Bounds on the magnetization of the ionic Hubbard model on the diamond chain with flux π at n = 3/2

Spin-½ electrons move on an infinite one-dimensional lattice with sites A, B and C in each cell. Each cell's bonds, with the far end's cell offset in brackets, are A–B, A–C, B–A(1), with t = 1; C–A(1), with t = −1. Coordination numbers are 4 for A, and 2 for B and C.

  H = −Σ_bonds t T_ij + Σ_sites [U d_i + ε n_i],

with T_ij = Σ_σ (c†_iσ c_jσ + h.c.), n_i = n_i↑ + n_i↓ and d_i = n_i↑ n_i↓. Here U = 10; ε = −2 on A; ε = 2 on B and C. There are n = 3/2 electrons per site, or 9/2 per cell. Let m be twice the total Sᶻ per site, and e(m) the lowest energy per site at that m. How large can m be in a ground state, with and without a field term −b m?

Bounds are rounded outwards (lower ones down, upper ones up), and the lines' intercepts down. Percentages come from the printed numbers, and the percentage of saturation is rounded up.

Lower bounds come from Anderson's argument. In a symmetry-averaged state equivalent terms have equal means, so one cell of H − μ Σ n_i − 2bSᶻ has the same mean as any cluster operator h with the same total coefficient for each type of term. That mean is at least the lowest level of h over all particle numbers. The equivalent sites are B ~ C. Symmetries may change signs of c, so within a type a hopping on a bond of opposite t counts with a minus sign. The coefficients are optimized on the sites A0 B0 C0 A1, and then on A0 B0 C0 A1 B1 C1 A2, there with T_ij and S_i·S_j allowed on further pairs (S_i the spin at i), in 5 s a point. Sites are named by position, so B1 is site B of cell 1. Upper bounds are from matrix-product states of bond dimension up to 56. The gap between the two is given relative to the energy 0.3175 that the lowest trial state gains over uncorrelated sites, filled at random so as to minimize just the on-site terms. These have energy 5.3333.

At m = 7/18, with sites numbered from 1 as listed, the coefficients on four sites, at μ = 12.828 and b = 0, round to
  h = −T_12 − T_13 − T_24 + T_34 + 5 d_1 + 5 d_4 + 10 d_2 + 10 d_3 − 7.414 n_1 − 7.414 n_4 − 10.828 n_2 − 10.828 n_3.
With 0, 1, 2, … electrons the lowest levels are about 0.00, −11.34, −22.68, −30.66, −38.12, −40.87, −42.969, −42.968, −42.968. The proved minimum gives e ≥ [−42.9688 + 12.828 × 4.5]/3 ≥ 4.9190.

The table's other lower bounds, including all those on 7 sites, come from separate certificates that are not shown. Unless stated otherwise, what follows uses the better lower bound in each row. Full polarization is m = 1/2. Each certificate holds at every m, as a line of slope b below e(m).
m | lower bound, 4 sites | lower bound, 7 sites | upper bound | gap | the better bound's line
0 | 4.9190 | 4.9959 | 5.0158 | 6.3% | 4.9959
1/18 | 4.9190 | 4.9959 | 5.0164 | 6.5% | 4.9959
1/6 | 4.9190 | 4.9968 | 5.0196 | 7.2% | 4.9929 + 0.023m
5/18 | 4.9190 | 5.0008 | 5.0296 | 9.1% | 4.9774 + 0.084m
1/3 | 4.9190 | 5.0059 | 5.0355 | 9.3% | 4.9742 + 0.095m
7/18 | 4.9190 | 5.0119 | 5.0422 | 9.5% | 4.9461 + 0.169m
1/2 | 4.9190 | 5.0571 | 5.0572 | 0.031% | –
At full polarization any large enough b will do, so no line is listed.

Without a field, no line may lie above a trial energy at the ground state's m. Here the state with m = 0 reaches 5.0158, so m ≤ (5.0158 − 4.9461)/0.169 ≤ 0.42. That is 84% of saturation at most. By convexity and spin reversal e(0) is the minimum, so full polarization costs at least 5.0571 − 5.0158 = 0.0413 and at most 5.0572 − 4.9959 = 0.0613 per site. To beat the state with m = 7/18, saturation needs b ≥ (5.0571 − 5.0422)/(1/9) ≥ 0.134.

In a field, m minimizes e − bm. A line a + sm and a trial value Φ of e − bm then require a + (s − b)m ≤ Φ.
  At b = 0.14 the state with m = 1/2 reaches 4.9872, so m ≥ (4.9872 − 4.9959)/(0 − 0.14) ≥ 0.06.
  At b = 0.04, 0.06 or 0.1 the table's lines give no useful limit on m.

Convexity also brackets the field that holds a given m between chords (lower limits under 0.01 are left out):
  m = 1/18: b ≤ (5.0572 − 4.9959)/(4/9) ≤ 0.14
  m = 1/6: b ≤ (5.0572 − 4.9968)/(1/3) ≤ 0.19
  m = 5/18: b ≤ (5.0572 − 5.0008)/(2/9) ≤ 0.26
  m = 1/3: b ≤ (5.0572 − 5.0059)/(1/6) ≤ 0.31
  m = 7/18: b ≤ (5.0572 − 5.0119)/(1/9) ≤ 0.41